Two electrons on a 3-sphere, between two solvable couplings

Two electrons on the surface of a 3-sphere in ℝ⁴ have H = −½(∇₁² + ∇₂²) + V, with V = 15/r along the chord r, for unit radius. For a radius of 15 bohr the energy is E/225 hartree. E is the lowest level of symmetry ¹P°, whose states are functions of r times z₁ + z₂.

Bounds are rounded outwards (lower ones down, upper ones up), and λ's fraction of the way between the solvable couplings is rounded down. Relative errors come from the printed numbers.

Write the state as f(r) times the free state with orbital momenta 0 and 1. On f, H = 3/2 + K + V, and means ⟨…⟩ have the weight r²(4 − r²)^(3/2) on [0, 2]. Here Krᵏ = ¼k(k + 6) rᵏ − k(k + 1) rᵏ⁻². With V = λ/r and ε = E − 3/2, f = Σcₖrᵏ needs k(k + 1)cₖ = λcₖ₋₁ + [¼(k − 2)(k + 4) − ε]cₖ₋₂, with c₀ = 1.

To end at degree 4 the series needs ε = 10, and then c₁ = (1/2)λ, c₂ = −5/3 + (1/12)λ², c₃ = −(139/288)λ + (1/144)λ³, c₄ = 1/2 − (283/5760)λ² + (1/2880)λ⁴ and c₅ = (2383/34560)λ − (413/172800)λ³ + (1/86400)λ⁵. The largest zero of c₅, λ² = 413/4 + √(75249/16), λ ≈ 13.10835, gives the nodeless ground state f ≈ 1 + 6.554r + 12.65r² + 9.315r³ + 2.310r⁴.

To end at degree 5 the series needs ε = 55/4, and then c₁ = (1/2)λ, c₂ = −55/24 + (1/12)λ², c₃ = −(199/288)λ + (1/144)λ³, c₄ = 143/128 − (433/5760)λ² + (1/2880)λ⁴, c₅ = (6859/34560)λ − (713/172800)λ³ + (1/86400)λ⁵ and c₆ = −715/7168 + (33203/2903040)λ² − (67/518400)λ⁴ + (1/3628800)λ⁶. The largest zero of c₆, λ ≈ 18.83991, gives likewise f ≈ 1 + 9.420r + 27.29r² + 33.42r³ + 18.18r⁴ + 3.619r⁵.

ε(λ) is concave, being a minimum of linear functions, and λ = 15 lies at least 0.33004 of the way from 13.10835 to 18.83991, so ε ≥ 10 + 0.33004 × 15/4 ≥ 11.237. The two exact states, used as trial states, give the tangents 10 + 1.89165 × 0.668973 ≤ 11.266 and 55/4 − 3.83991 × 0.641915 ≤ 11.286, whose slopes are their means of 1/r.

At λ = 15 itself, take ε = 11.18, the best from a scan, and stop at degree 5, working with exact coefficients and rounding only for display:
f ≈ 1 + 7.5r + 16.887r² + 15.215r³ + 5.3486r⁴ + 0.42763r⁵
(K + V − 11.18)f ≈ 0.1030r⁴ + 1.099r⁵.
Both are positive, so Barta gives ε ≥ 11.18.
With 11.58 and degree 4:
f ≈ 1 + 7.5r + 16.82r² + 14.88125r³ + 4.7862r⁴
(K + V − 11.58)f ≈ −0.08408r³ − 7.562r⁴.
Their signs differ everywhere, so the mean energy is lower and ε ≤ 11.58.

⟨Krᵏ⟩ = 0 and ⟨r⟩ = μ = (128/35)/π ≈ 1.164105 give ⟨r²⟩ = 3/2, ⟨r³⟩ = (16/9)μ, ⟨r⁴⟩ = 3, ⟨r⁵⟩ = (128/33)μ, ⟨r⁶⟩ = 7, ⟨r⁷⟩ = (4096/429)μ and ⟨r⁸⟩ = 18, and so on. So Barta's unrounded f has ⟨f²⟩ ≈ 10792, mean 11.18 + 0.0752393 and variance 0.0005182. The series ends at degree 5 with one change of sign at λ ≈ 10.21, where the second level is therefore at least 55/4, and it rises with λ, so Temple subtracts 0.0005182/(55/4 − 11.2552393).

Against the estimate ε ≈ 11.25515754 from 14 powers:
method | ε | relative error
chord | ≥ 11.237 | 0.16%
series of degree 5 | ≥ 11.18 | 0.67%
Temple | ≥ 11.25503 | 0.0011%
better tangent | ≤ 11.266 | 0.096%
series of degree 4 | ≤ 11.58 | 2.9%
mean of Barta's f | ≤ 11.255240 | 0.00073%
Hence 12.75503 ≤ E ≤ 12.755240.